Bosons with pair hopping on the two-sublattice square lattice at filling 1/2

Each site of the infinite two-sublattice square lattice (A and B sites alternate as on a chessboard) holds any number of bosons, n = b†b. An A site (1/2 of all) has 4 neighbours, and a B site has 4 neighbours.
H = −Σ_⟨ij⟩ K_ij + Σ u_i, with K_ij = b_i†b_j + b_i†²b_j² + h.c. and u = 15n(n − 1), to which B sites add 16n.
Bound e, the lowest energy per site at mean density ⟨n⟩ = 1/2.

Bounds and percentage ranges are rounded outwards (lower ends down, upper ends up). Gaps and other percentages come from the printed numbers.

Anderson's bound writes H as a sum of overlapping cluster Hamiltonians h, each at least its lowest level. Single bonds need no chemical potential here. Each h conserves N = Σ n, so small N can be diagonalized (levels at or near the minimum are rounded down, to certified floors). For the tail of large N, h is bounded by a sum of one-site floors, since K_ij ≤ κ_i + κ_j with κ = n².
A bond, from A to B, has h = −K₁₂ + ¼u₁ + ¼u₂. On |0, 2⟩, |1, 1⟩, |2, 0⟩ it is [31/2, −√2, −2; −√2, 4, −√2; −2, −√2, 15/2]. For N = 0…2 the lowest levels are 0, −0.2361, 3.164. For whole n the floor is 2.75n² − 3.75n ≥ 3n − 4 on A and 2.75n² + 0.25n ≥ 3n on B, so h ≥ 3N − 4, which is at least 2 from N = 2 on. So e ≥ 2 × (−0.2361) ≥ −0.473.

For the star of bonds around a B site, let h be u − 0.5n at the centre, plus the mean of u − 0.5n − 4K over its 4 neighbours. For N = 0…4 the lowest levels are 0, −0.377, −0.636, −0.7704, −0.771. For whole n the floor is 11n² + 0.5n ≥ 4n on the centre and 2.75n² − 3.875n ≥ 4n − 5.125 on each of 4 tips, so h ≥ 4N − 20.5, which is at least −0.5 from N = 5 on. The stars add up to H with u replaced by u − 0.5n, so e ≥ 0.25 + 1/2 × (−0.771) ≥ −0.136.

Trial states bound e from above. The best Gutzwiller product of one-site states that was found has P(n = 1) > 0.999 with |⟨b⟩| < 0.01 on A, and P(n = 0) > 0.999 with |⟨b⟩| < 0.01 on B. From its unrounded amplitudes, on-site energy 0.000003 and hopping −0.000002 give e ≤ 0.001. Products of clusters of 2 sites, holding 1/4 of the bonds, give −0.031. Those of 4 sites, holding 1/2 of the bonds, give −0.062.

In the table, a cluster's bonds first have equal weights within a class, each with its share of its ends. Then each u, n and bond gets its own weight. The chemical potential is optimized for every entry. Sectors up to the listed N are certified one by one, on symmetric states, which hold the lowest level by Perron–Frobenius. A double star is a bond and every bond that touches it. 'With all neighbours' adds every adjacent site, and all bonds among them. Gaps from the reweighted bounds to −0.062 are relative to T = 0.126, the size of the hopping energy in the cluster product.
clusters | sites | N ≤ | states in the largest sector | e ≥ (equal) | e ≥ (reweighted) | gap | seconds
bonds | 2 | 24 | 25 | −0.473 | −0.473 | 326% | 0.1
4-rings | 4 | 6 | 30 | −0.257 | −0.257 | 155% | 0.07
stars | 5, 5 | 7 | 38 | −0.204 | −0.136 | 59% | 0.3
two 4-rings on one bond | 6 | 8 | 671 | −0.214 | −0.177 | 91% | 0.7
double stars | 8 | 10 | 1870 | −0.192 | −0.136 | 59% | 1
bonds with all neighbours | 8 | 10 | 10256 | −0.191 | −0.136 | 59% | 7

Once averaged over the lattice's symmetries, a state has the same ⟨n⟩, ⟨u⟩ and ⟨K⟩ throughout each class, and reweighting exploits that. The optimum of the equally weighted double stars has these uncertified averages:
part | averages | its best share of the class's u or K
α: 1 B site of degree 4 | ⟨n⟩ = 0.03, ⟨u⟩ = 0.55 | 0.91
β: 1 A site of degree 4 | ⟨n⟩ = 0.97, ⟨u⟩ = 0.005 | 0.33
γ: 3 B sites of degree 1 | ⟨n⟩ = 0.01, ⟨u⟩ = 0.16 | 0.09
δ: 3 A sites of degree 1 | ⟨n⟩ = 0.99, ⟨u⟩ = 0.03 | 0.67
1 bond α–β | ⟨K⟩ = 0.13 | 0.25
3 bonds β–γ | ⟨K⟩ = 0.20 | 0.05
3 bonds α–δ | ⟨K⟩ = 0.21 | 0.70
After reweighting, ⟨u⟩ = 0.30 on B sites, ⟨u⟩ = 0.02 on A sites and ⟨K⟩ = 0.15 on bonds. Leaving the weights of n, of u or of the bonds unoptimized gives −0.138, −0.137 or −0.146. With all weights free, also making equivalent sites agree on every P(n) up to n = 4 adds nothing visible. Thus −0.136 ≤ e ≤ −0.062, and the Gutzwiller bound is too high by 50% to 109% of T.

With the hopping scaled by s, using reweighted double stars (the Gutzwiller bound stays at 0.001):
s | e ≥
1/4 | −0.008
1/2 | −0.032
3/4 | −0.074
5/4 | −0.223 (limited by the tail)
As e is concave in s, the true hopping energy at s = 1 is at least (−0.223 + 0.062)/0.25 = −0.644 and at most (−0.062 + 0.008)/0.75 = −0.072.